Raising a lower bound a few operators at a time: 4 electrons in 5 orbitals of fulminic acid with its C–N bond stretched to 2.15 Å

Fulminic acid (CHNO, SMILES C#[N+][O-]), with its C–N bond stretched from 1.15 to 2.15 Å. It lies along z. Bond lengths in Å: N–O 1.18. We keep 4 electrons in 5 localized RHF/cc-pVDZ orbitals, and freeze the other 18. Filled in the mean field: 1 = πx(C–N), 2 = πy(C–N). Empty: 3 = πx*(C–N–O), 4 = πy*(C–N–O), 5 = sp(C).

Let a_p and b_p remove an up and a down electron from orbital p, and E_pq = a_p†a_q + b_p†b_q. Then H = Σ h_pq E_pq + ½ Σ (pq|rs) (E_pq E_rs − δ_qr E_ps) is defined by these rounded integrals, with h_pq = h_qp and (pq|rs) = (qp|rs) = (rs|pq). Any others are set to zero. That can drop small repulsion integrals, apart from their mean field, which we add to h. With that and the rounding, this H is only a model of the active space. Energies are in millihartree.
h11 = −1465, h22 = −1465, h33 = −1212, h44 = −1212, h55 = −1655, h13 = −143, h24 = −143
(11|11) = 412, (11|22) = 379, (11|33) = 353, (11|44) = 332, (11|55) = 463, (22|22) = 412, (22|33) = 332, (22|44) = 353, (22|55) = 463, (33|33) = 481, (33|44) = 446, (33|55) = 356, (44|44) = 481, (44|55) = 356, (55|55) = 693
(12|12) = 16, (13|13) = 132, (14|14) = 10, (15|15) = 30, (23|23) = 10, (24|24) = 132, (25|25) = 30, (34|34) = 17, (35|35) = 15, (45|45) = 15
(11|13) = 56, (11|24) = 46, (22|13) = 46, (22|24) = 56, (33|13) = −90, (33|24) = −80, (44|13) = −80, (44|24) = −90, (55|13) = 100, (55|24) = 100
(12|14) = 5, (12|23) = 5, (12|34) = 10, (13|24) = 112, (14|23) = 10, (14|34) = −5, (15|35) = 14, (23|34) = −5, (25|45) = 14

E₀ is the lowest energy of this finite-basis H for 4 electrons with total spin 0. ⟨H⟩ is linear in the moments γ_pq = ⟨E_pq⟩ and Γ(pq|rs) = ⟨E_pq E_rs⟩ − δ_qr γ_ps, the spin-free one- and two-electron reduced density matrices (RDMs). As H is real, we can take the state to be real, with γ_pq = γ_qp and Γ(pq|rs) = Γ(rs|pq) = Γ(qp|sr). Minimizing ⟨H⟩ over all values of the moments that meet a chosen set of necessary conditions is a semidefinite program, and gives a lower bound (the variational 2-RDM method, or bootstrap).

Our operators are the excitations E_pq, the triplet excitations M_pq = √6 b_p†a_q, the singlet pairs S_pq = b_q a_p + b_p a_q, the triplet pairs T_pq = √6 a_q a_p, the hole pairs S† and T†, and c_p = √2 a_p and c†. The square roots only clear fractions. Averaging a state over all directions of its spin leaves γ and Γ unchanged, so we always do so, for trial states too. Then γ and Γ determine the averages of our operators' products. Normal ordering gives
⟨E_pq†E_rs⟩ = δ_pr γ_qs + Γ(qp|rs)
⟨M_pq†M_rs⟩ = 3δ_pr γ_qs − Γ(qp|rs) − 2Γ(qs|rp)
⟨S_pq†S_rs⟩ = Γ(pr|qs) + Γ(ps|qr)
⟨T_pq†T_rs⟩ = Γ(pr|qs) − Γ(ps|qr)
For holes, add 2δ_pq w_rs + 2δ_rs w_pq − δ_ps w_rq − δ_rq w_ps to each Γ(pq|rs), where w = δ − γ.

The N-representability conditions that we impose are:
- Sum rules, two for the number of electrons and one for the total spin: R = Σ γ_pp − 4, R_pq = Σ_r Γ(pq|rr) − 3γ_pq and V_pq = Σ_r Γ(pr|rq) are zero.
- Box bounds: 0 ≤ γ_pp ≤ 2, 0 ≤ Γ(pp|qq) ≤ 4, and any other γ is within ±1 and Γ within ±2.
- ⟨A†A⟩ ≥ 0 for each single operator A above.
- The square O†O has ⟨O†O⟩ ≥ 0 for every real combination O of the operators in a chosen basis, so that their moment matrix ⟨A†B⟩ is positive semidefinite. It has a block for each type of operator, and the constant 1 counts as type E. Complete blocks give the P (S, T), Q (S†, T†) and G (E, M) conditions.

This H is small enough to diagonalize, so we do that first. To make a trial state, we take the main kets of the exact lowest state, and optimize and round their amplitudes. This trial state, which we don't normalize, gives an upper bound. In its kets, pq creates the singlet pair a_p†b_q† + a_q†b_p†, and pp creates a_p†b_p†.
ψ = 100|11 22⟩ − 24|11 44⟩ − 24|22 33⟩ − 14|13 24⟩ − 12|11 55⟩ − 12|22 55⟩ − 9|13 44⟩ − 9|24 33⟩ − 7|11 24⟩ − 7|13 22⟩ + 6|33 55⟩ + 6|44 55⟩ + 5|13 55⟩ + 5|24 55⟩ + 4|12 34⟩
Its energy is U ≈ −3692.112, and its correlation energy, counted from its first ket, is 140. The orbitals hold 1.74, 1.74, 0.22, 0.22 and 0.07 electrons, each rounded separately. By the gap we mean U minus the lower bound, and by a gain or loss a rise or fall of the lower bound. We also solve with complete blocks beforehand, and use that bound and E₀ to judge our progress and decide when to stop.

We start from 35 operators, and add 17 by a quick search that, after each solve, takes the candidate with the highest estimated gain per operator. That gives this basis:
Complete blocks: M, T†
Block E: E13, E24, E31, E33, E42, E44, E55
Block S: S11, S12, S22, S33, S34, S44, S55
Block T: T14, T23, T34
The bound is then −3817.8.

At each step we look for single operators or small groups that would rule out the current minimizer, and shortlist them, mainly by cheap estimates that use ψ. We try each candidate by solving again, and keep the one that raises the bound most per operator. Those that we show or work through are picked afterwards: the winner, and a sample that favours large gains and violations. Choices are made before rounding, and ties or very near ties are broken arbitrarily. Gains, losses and computed bounds follow from the rounded gaps, so a very small gain or loss shows as zero. Moments, matrix entries, weights and other diagnostics are each rounded from unrounded values, so they can disagree in the last digits, or show as zero when small. Numbers are computed in floating point unless they are called proved. Proved bounds are rounded outwards, and the windows between them come from the printed numbers, as do percentages. By the minimizer we mean the optimal moments, taken near their analytic centre if they aren't unique.

The dual solution is a certificate: it writes ⟨H⟩ as the bound plus nonnegative terms, such as weighted squares. A term's slack is its value in ψ, so the slacks add up to the gap and show where the bound, or ψ, falls short. In a tight certificate, an operator's square can therefore have a large weight only if the operator nearly annihilates ψ. A certificate's split into squares isn't unique, so squares that we quote in different places can come from different splits. If a square averages to −v at the minimizer, forcing it up to zero should raise the bound by about kv²/2, where k is its stiffness. A new operator often gains more than that, since it allows other squares too. One extra solve gives the stiffness of every square: 1/k = gᵀ(∇²Φ)⁻¹g, where g is the gradient of that average with respect to the independent moments, and Φ = −μ Σ log det is the interior-point solver's barrier, summed over the blocks and scalar inequalities, at the central path's point with μ = gap/200.

Step 1. The gap is 125.7. We try 17 candidates, and show 10.
Slack in each block or other part of the certificate, leaving out any that rounds to zero: E 21, M 95, S 9, T† 1.
Terms with most slack, taking at most one from each block: the square of M33 + M44 + 0.49 M31 + 0.49 M42 + … with weight 8.0 has 26; the square of E13 + E24 − 0.92 E33 − 0.92 E44 + … with weight 71 has 21.
(a) The minimizer has Γ(11|13) = −0.49 (−0.05 in ψ; coefficient 112 in ⟨H⟩, counting every term with this moment), Γ(15|35) = −0.19 (−0.02 in ψ; coefficient 28 in ⟨H⟩), Γ(11|11) = 1.08, Γ(11|33) = 0.17, Γ(13|31) = 0.17, Γ(15|15) = −0.06 and Γ(55|55) = 0.01. For O = S13 + S55 + 0.4 S11,
⟨O†O⟩ = [Γ(11|33) + Γ(13|31)] + 2Γ(55|55) + 0.32Γ(11|11) + 4Γ(15|35) + 1.6Γ(11|13) + 1.6Γ(15|15) = 0.34 + 0.02 + 0.35 − 0.76 − 0.78 − 0.10 = −0.93, against 0.37 in ψ.
Adding S13 would give the enlarged matrix the lowest eigenvalue −0.47, whose eigenvector's square has stiffness 92, which suggests a gain of 10. It gains 6.3.
(b) The minimizer has γ13 = −0.31 (0.03 in ψ; coefficient −286 in ⟨H⟩) and Γ(13|24) = −0.75 (−0.45 in ψ; coefficient 224 in ⟨H⟩). For A = E13, B = E33, C = E42 and D = 1,
⟨A†A⟩ = γ33 + Γ(13|31) = 0.69
⟨A†B⟩ = Γ(13|33) = 0.24, ⟨B†B⟩ = γ33 + Γ(33|33) = 0.72
⟨A†C⟩ = Γ(13|24) = −0.75, ⟨B†C⟩ = Γ(24|33) = 0.33, ⟨C†C⟩ = γ22 + Γ(24|42) = 1.52
⟨A†D⟩ = γ13 = −0.31, ⟨B†D⟩ = γ33 = 0.52, ⟨C†D⟩ = γ24 = −0.31, ⟨D†D⟩ = 1
So O = A − 0.9B + 0.7C + 0.8D has ⟨O†O⟩ = −0.83, against 0.95 in ψ.
Adding the constant would give eigenvalue −0.56 and stiffness 1000, so we expect 157, except that a gain can't exceed the gap. It gains 72.8.
Gains from other candidates: E11 → 53.6; E15 and E35 → 0.6; E15, E35 and E51 → 0.9; E22 → 53.6; S23 → 0.4; S24† and S44† → 0.4; S24†, S44† and S55† → 1.5; T12 → 2.7.
We keep the constant.

Step 2. The gap is 52.9. We try 22 candidates, and show 10.
The off-diagonal moments that lower the minimizer's energy most, relative to ψ, are Γ(13|33) = 0.25 (0.07 in ψ; coefficient −180 in ⟨H⟩), Γ(24|44) = 0.25 (0.07 in ψ; coefficient −180 in ⟨H⟩), Γ(15|53) = −0.65 (0.00 in ψ; coefficient 28 in ⟨H⟩) and Γ(25|54) = −0.65 (0.00 in ψ; coefficient 28 in ⟨H⟩).
The minimizer has Γ(13|33) = 0.25 (0.07 in ψ; coefficient −180 in ⟨H⟩), Γ(11|33) = 0, Γ(13|31) = 0 and Γ(33|33) = 0.17. For O = S13 − 0.7 S33,
⟨O†O⟩ = [Γ(11|33) + Γ(13|31)] + 0.98Γ(33|33) − 2.8Γ(13|33) = 0.00 + 0.17 − 0.70 = −0.53, against 0.11 in ψ.
Adding S13 would give eigenvalue −0.47 and stiffness 270, so we expect 30. It gains 16.4.
Other candidates:
add | lowest eigenvector of the enlarged matrix | eigenvalue −v | eigenvector's square in ψ | k | kv²/2 | gain
E11 | 0.5 E33 − 0.4 E44 + 0.4 E11 − 0.5 + … | −0.12 | 0.15 | 560 | 4.0 | 7.1
E12, E14, E34 | 0.7 E34 − 0.6 E14 + 0.5 E12 | −0.36 | 0.055 | 73 | 4.7 | 4.2
E22 | 0.5 E44 − 0.4 E33 + 0.4 E22 − 0.5 + … | −0.12 | 0.15 | 560 | 4.0 | 7.1
E23, E43 | 0.7 E23 − 0.7 E43 | −0.062 | 0.19 | 92 | 0.2 | 0.2
S23 | 0.8 S34 − 0.5 S23 + 0.2 S12 | −0.25 | 0.020 | 140 | 4.4 | 5.0
S24 | 0.7 S24 − 0.6 S44 + 0.3 S55 − 0.1 S22 + … | −0.47 | 0.021 | 270 | 30 | 16.4
S13†, S22†, S24† | 0.8 S24† + 0.5 S13† + 0.4 S22† | −0.035 | 0.15 | 68 | <0.1 | 0.0
T15, T35 | 0.8 T35 − 0.6 T15 | −0.39 | 0.057 | 66 | 5.0 | 4.2
T25, T45 | 0.8 T45 − 0.6 T25 | −0.39 | 0.057 | 66 | 5.0 | 4.2
We keep S13, which takes a singlet pair from πx(C–N) and πx*(C–N–O).

Step 3. The gap is 36.5. We try 18 candidates.
Off the diagonal, the energy is lowered most by Γ(25|54) = −0.56 (0.00 in ψ; coefficient 28 in ⟨H⟩), Γ(24|24) = −0.47 (−0.36 in ψ; coefficient 132 in ⟨H⟩), Γ(24|44) = 0.15 (0.07 in ψ; coefficient −180 in ⟨H⟩) and Γ(24|42) = 0.01 (0.10 in ψ; coefficient 132 in ⟨H⟩).
As a check, we then solve for each operator not yet in block E, with these gains: E11 → 3.7; E12 → 0.0; E14 → 0.0; E15 → 0.0; E21 → 0.0; E22 → 3.7; E23 → 0.0; E25 → 0.0; E32 → 0.0; E34 → 0.0; E35 → 0.0; E41 → 0.0; E43 → 0.0; E45 → 0.0; E51 → 0.0; E52 → 0.0; E53 → 0.0; E54 → 0.0.
And for each not yet in block S: S14 → 10.1; S15 → 0.0; S23 → 5.3; S24 → 8.0; S25 → 0.0; S35 → 0.0; S45 → 0.0.
And for each not yet in block T: T12 → 0.2; T13 → 0.0; T15 → 0.0; T24 → 0.0; T25 → 0.0; T35 → 0.0; T45 → 0.0.
The best of these is also the best of our candidates. We keep S14, which takes a singlet pair from πx(C–N) and πy*(C–N–O).

Step 4. The gap is 26.43. We try 15 candidates, and show 8.
Slack by part: single operators 0.4, E 10.9, M 10.8, S 3.8, T 0.5.
Off the diagonal, the energy is lowered most by Γ(13|24) = −0.53 (−0.45 in ψ; coefficient 224 in ⟨H⟩), Γ(24|24) = −0.48 (−0.36 in ψ; coefficient 132 in ⟨H⟩), Γ(13|13) = −0.47 (−0.36 in ψ; coefficient 132 in ⟨H⟩) and Γ(13|31) = 0.05 (0.10 in ψ; coefficient 132 in ⟨H⟩).
The minimizer has Γ(12|23) = 0.200 (0.04 in ψ; coefficient 10 in ⟨H⟩), Γ(23|32) = −0.232 (−0.17 in ψ; coefficient 10 in ⟨H⟩), γ11 = 1.62, γ13 = 0.006, γ33 = 0.303 and Γ(12|21) = −1.22. For O = E23 − 0.5 E21,
⟨O†O⟩ = [γ33 + Γ(23|32)] + 0.25[γ11 + Γ(12|21)] − [γ13 + Γ(12|23)] = 0.071 + 0.100 − 0.206 = −0.035, against 0.032 in ψ.
Adding E21 and E23 would give eigenvalue −0.027 and stiffness 42, so we expect 0.02. They gain 0.06, though neither helps alone.
Other candidates:
add | eigenvector | −v | in ψ | k | kv²/2 | gain
E11 | 0.5 E24 + 0.4 E11 − 0.3 E44 − 0.6 + … | −0.044 | 0.027 | 310 | 0.30 | 1.27
E21, E23, E43 | 0.7 E23 − 0.6 E21 − 0.4 E43 | −0.084 | 0.026 | 47 | 0.17 | 0.42
E22 | 0.5 E24 − 0.5 E44 − 0.3 E22 + 0.6 + … | −0.026 | 0.014 | 1000 | 0.34 | 1.27
S24 | 0.7 S24 + 0.5 S55 − 0.4 S33 + 0.3 S13 + … | −0.37 | 0.039 | 50 | 3.4 | 5.60
S11†, S13†, S24† | 0.7 S13† + 0.5 S24† + 0.4 S11† | −0.021 | 0.15 | 44 | 0.01 | 0.02
T12 | T34 + 0.2 T12 − 0.1 T14 − 0.08 T23 | −0.10 | 0.074 | 47 | 0.24 | 0.38
T15, T35 | 0.9 T15 − 0.5 T35 | −0.13 | 0.078 | 23 | 0.19 | 0.37
We keep S24, which takes a singlet pair from πy(C–N) and πy*(C–N–O).

Step 5. The gap is 20.83. We try 14 candidates.
Terms with most slack: the square of E24 + 0.99 E13 − 0.86 E33 − 0.79 E44 + … with weight 87 has 10; the square of M24 − 0.73 M13 − 0.69 M22 + 0.57 M33 + … with weight 6.8 has 2.4; the square of S33 + 0.76 S55 − 0.74 S13 + 0.69 S44 + … with weight 17 has 2.0.
As a check, we then solve for each operator not yet in block E, with these gains: E11 → 0.94; E12 → 0.00; E14 → 0.00; E15 → 0.00; E21 → 0.00; E22 → 0.94; E23 → 0.00; E25 → 0.00; E32 → 0.00; E34 → 0.00; E35 → 0.00; E41 → 0.00; E43 → 0.00; E45 → 0.00; E51 → 0.00; E52 → 0.00; E53 → 0.00; E54 → 0.00.
And for each not yet in block S: S15 → 0.00; S23 → 3.34; S25 → 0.00; S35 → 0.00; S45 → 0.00.
And for each not yet in block T: T12 → 0.63; T13 → 0.00; T15 → 0.00; T24 → 0.00; T25 → 0.00; T35 → 0.00; T45 → 0.00.
The best of these is also the best of our candidates. We keep S23, which takes a singlet pair from πy(C–N) and πx*(C–N–O).

Step 6. The gap is 17.49. We try 15 candidates, and show 7.
The minimizer has Γ(15|53) = −0.083 (0.00 in ψ; coefficient 28 in ⟨H⟩), Γ(11|55) = 0.005 (0.05 in ψ), Γ(13|55) = 0.021 (−0.009 in ψ; coefficient 200 in ⟨H⟩), Γ(15|51) = −0.005, Γ(33|55) = 0.10 and Γ(35|53) = −0.03. For O = T15 − 0.6 T35,
⟨O†O⟩ = [Γ(11|55) − Γ(15|51)] + 0.36[Γ(33|55) − Γ(35|53)] − 1.2[Γ(13|55) − Γ(15|53)] = 0.010 + 0.047 − 0.125 = −0.068, against 0.10 in ψ.
Adding T15 and T35 would give eigenvalue −0.052 and stiffness 52, so we expect 0.07. They gain 0.09, though neither helps alone.
Other candidates:
add | eigenvector | −v | in ψ | k | kv²/2 | gain
E11 | 0.6 E24 − 0.4 E13 + 0.3 E11 − 0.5 + … | −0.023 | 0.021 | 1200 | 0.32 | 0.60
E21, E23 | 0.9 E23 − 0.3 E21 | −0.040 | 0.023 | 190 | 0.15 | 0.23
S15, S35 | 0.9 S15 + 0.5 S35 | −0.037 | 0.017 | 180 | 0.12 | 0.25
S25, S45 | 0.9 S25 + 0.5 S45 | −0.037 | 0.017 | 180 | 0.12 | 0.25
T12 | T34 + 0.1 T12 − 0.1 T14 + 0.1 T23 | −0.088 | 0.031 | 230 | 0.89 | 1.21
T13, T24 | 0.7 T13 + 0.7 T24 | −0.14 | 0.007 | 38 | 0.37 | 0.51
We keep T12, which takes a triplet pair from πx(C–N) and πy(C–N). To see why T34 and T12 go together, note that T34|13 24⟩ = T12|11 22⟩. These kets have amplitudes −14 and 100 in ψ, so they cancel in T34 + 0.14 T12. Its square averages to 0.092 in ψ, against 0.16 for T34 alone. The new certificate has T12 in the square of T34 − 0.16 T14 + 0.16 T23 + 0.1 T12, with weight 24.

Step 7. The gap is 16.28. We try 14 candidates, and show 9.
Slack by part: single operators 0.2, E 10.3, M 2.5, S 2.6, T 0.3, T† 0.4.
The minimizer has Γ(12|43) = −0.313 (−0.18 in ψ; coefficient 20 in ⟨H⟩), γ11 = 1.683, γ33 = 0.283, Γ(12|21) = −1.390 and Γ(34|43) = 0.015. For O = E21 + E43,
⟨O†O⟩ = [γ11 + Γ(12|21)] + [γ33 + Γ(34|43)] + 2Γ(12|43) = 0.293 + 0.298 − 0.626 = −0.035, against 0.036 in ψ.
Adding E21 and E43 would give eigenvalue −0.018 and stiffness 180, so we expect 0.03. They gain 0.05, though neither helps alone.
Other candidates:
add | eigenvector | −v | in ψ | k | kv²/2 | gain
E11 | 0.6 E24 − 0.5 E13 + 0.3 E11 − 0.5 + … | −0.012 | 0.022 | 1000 | 0.07 | 0.27
E12, E21, E43 | 0.7 E21 + 0.7 E43 + 0.3 E12 | −0.049 | 0.044 | 77 | 0.09 | 0.17
E12, E23, E34 | 0.6 E23 + 0.6 E12 + 0.5 E34 | −0.060 | 0.029 | 130 | 0.23 | 0.28
E21, E23 | 0.9 E23 − 0.3 E21 | −0.039 | 0.023 | 160 | 0.12 | 0.16
E22 | 0.6 E13 − 0.5 E24 + 0.3 E22 − 0.5 + … | −0.012 | 0.022 | 1000 | 0.07 | 0.27
E23, E43 | E23 + 0.3 E43 | −0.022 | 0.021 | 170 | 0.04 | 0.08
S25, S45 | 0.9 S25 + 0.5 S45 | −0.027 | 0.017 | 170 | 0.06 | 0.17
T13, T24 | 0.7 T13 + 0.7 T24 | −0.10 | 0.007 | 60 | 0.30 | 0.46
We keep E11, which counts the electrons in πx(C–N). The sum E11 + E33 counts the electrons in πx(C–N) and πx*(C–N–O) together, and that number fluctuates much less than its parts: its variance is 0.068 in ψ, against 0.34 for E11 alone. The new certificate has E11 in the square of E11 − 0.92 E13 + 0.92 E24 + 0.78 E33 − 2 + …, with weight 8.5, and its cross terms with E11 supply 15 of the coefficient 92 of Γ(11|24) in ⟨H⟩.

Step 8. The gap is 16.01. We try 10 candidates, and show 5.
Gains from some candidates: E12, E14 and E23 → 0.38; E14 and E23 → 0.09; S15 and S35 → 0.03; S25 and S45 → 0.03; T13 and T24 → 0.44.
A larger group can help where its members can't. So when progress is slow, we may also add many of a block's operators at once, and repeatedly drop those that the certificate needs least. Of the groups along the way that are small enough for one step (never over 14) and keep over 15% of the gain that the pruning starts with, we take the one that gains most per operator. Blocks that are hardly violated or lack fewer than four operators are left out. A dash means that the operators added gain too little to be worth pruning, or that pruning left no such group.
block | lowest eigenvalue if complete | missing operators | gain from all | group left by pruning | its gain | per operator
E | −0.10 | 17 | 1.42 | E12, E14, E21, E22, E23, E34, E43 | 1.22 | 0.17
S | −0.015 | 4 | 0.09 | – | – | –
S† | −0.23 | 15 | 1.66 | S11†, S13†, S22†, S24†, S33†, S44†, S55† | 1.66 | 0.24
T | −0.11 | 6 | 0.44 | – | – | –
We keep S11†, S13†, S22†, S24†, S33†, S44† and S55†.

At step 7 we also tried adding many operators at once and pruning them, but got no better small group. With 14 operators added, the bound is −3706.46 and the gap is 14.35. We stop here, because little is left to gain in this way.

To judge what completing one block would gain, we can add up kv²/2 over the negative eigenvectors that it would have at the last minimizer:
block | lowest eigenvalue | Σ kv²/2 | gain
E | −0.095 | 0.23 | 0.84
S | −0.018 | 0.07 | 0.22
S† | 0 | 0 | 0.00
T | −0.057 | 0.02 | 0.01
Completing every block, which gives all of P, Q and G, would leave a gap of 13.34. Adding the T1 and T2 conditions as well, ⟨O†O + OO†⟩ ≥ 0 for every cubic O, would leave 6.07.

For a proof in whole numbers, we take the conditions that we chose, and leave out operators or split blocks wherever that loses little. We then search for whole numbers near their sum-of-squares certificate for 20⟨H⟩, by lattice reduction and simulated annealing, having found nothing good enough for 2⟨H⟩, 4⟨H⟩ or 10⟨H⟩. Each Gram matrix Z below is given by its lower triangle. It is positive semidefinite, since in Gaussian elimination no pivot is negative, and a zero pivot has only zeros beside it, and so Σ Z_AB ⟨A†B⟩ ≥ 0.

E13: 2020
E24: 1556 1940
E33: −1574 −1391 1342
E44: −1413 −1299 1152 1052
1: 1027 496 −860 −634 894
E42: 991 958 −822 −749 431 538
E31: 966 954 −800 −736 400 529 522
E55: 587 666 −484 −472 162 343 343 246
E11: −159 107 134 45 −300 −20 −7 46 148
Pivots: 2020, 741, 73, 3.8, 18, 0.53, 0.23, 2.6, 0.02

M22: 289
M11: 264 282
M44: 273 235 270
M33: 237 219 224 225
M13: 46 3 55 78 113
M24: 33 42 31 11 −34 21
M31: −9 1 −11 −18 −28 9 7
Pivots: 289, 41, 7.0, 30, 6.8, 0.95, 0.01

M43: 15
M21: 11 11
M14: −10 −6 10
M34: −8 −7 7 7
M23: 9 7 −7 −6 6
Pivots: 15, 2.9, 2.7, 0.55, 0.02

S55: 781
S44: 72 659
S33: 72 70 430
S24: 126 −479 −73 402
S13: 129 −76 −309 124 279
S22: 136 167 36 −94 −3 61
S11: 140 40 125 −7 −62 33 55
Pivots: 781, 652, 417, 9.4, 2.6, 0.28, 0.02

S34: 922
S14: −374 154
S23: −349 143 136
S12: 261 −106 −99 74
Pivots: 922, 2.3, 3, 0.10

S24†: 72
S22†: 68 67
S13†: 55 53 44
S11†: 48 47 36 35
S33†: 14 14 11 10 3
S44†: 14 14 11 10 3 3
S55†: 14 14 11 10 3 3 3
Pivots: 72, 2.8, 1.6, 0.93, 0.01, 0, 0

T34: 382
T14: −89 22
T12: 43 −10 5
Pivots: 382, 1.3, 0.16

Single squares, with |O|² = O†O: 217|T24|² + 247|T13|²
Sum rules: −18149 R + 3979 R11 + 2140 R13 + 4072 R22 + 1982 R24 + 2918 R33 + 2885 R44 + 5170 R55 + 659 V11 + 560 V13 + 659 V22 + 560 V24 + 359 V33 + 359 V44 − 59 V55
Subtract the averages of all these from 20⟨H⟩. For example, these coefficients of 20⟨H⟩ split as follows:
Γ(12|21): 320 = −1067 (M) + 74 (S) − 5 (T) + 1318 (sum rules)
Γ(13|13): 2640 = 1932 (E) + 168 (M) + 500 (S) + 40 (S†)
Γ(13|24): 4480 = 3890 (E) − 18 (M) + 522 (S) + 86 (T)
Γ(13|33): −3600 = −4748 (E) − 360 (M) − 1236 (S) + 44 (S†) + 2700 (sum rules)
Γ(13|42): 4480 = 4170 (E) + 24 (M) + 286 (S)
Γ(13|44): −3200 = −4298 (E) − 116 (M) − 748 (S) − 178 (T) + 2140 (sum rules)
Γ(24|24): 2640 = 1916 (E) + 668 (S) + 56 (S†)
Γ(24|33): −3200 = −4426 (E) − 58 (M) − 698 (S) + 1982 (sum rules)
Γ(24|44): −3600 = −4096 (E) − 186 (M) − 1916 (S) + 56 (S†) + 2542 (sum rules)
The remainder is −74166 + γ55 + 3Γ(11|33) + 19Γ(11|55) + 18Γ(22|55) + Γ(33|44) + 9Γ(44|55) + 5Γ(55|55), which by the box bounds is at least −74166.
So E₀ ≥ −74166/20. The computed bound was −3706.46, so this shorter proof gives up 1.84.

With the trial state, we have proved −3708.30 ≤ E₀ ≤ −3692.11, a window of 16.19, or 12% of ψ's correlation energy. Our earlier diagonalization gave E₀ ≈ −3692.43, so the lower bound is off by 15.87 and the upper by 0.32.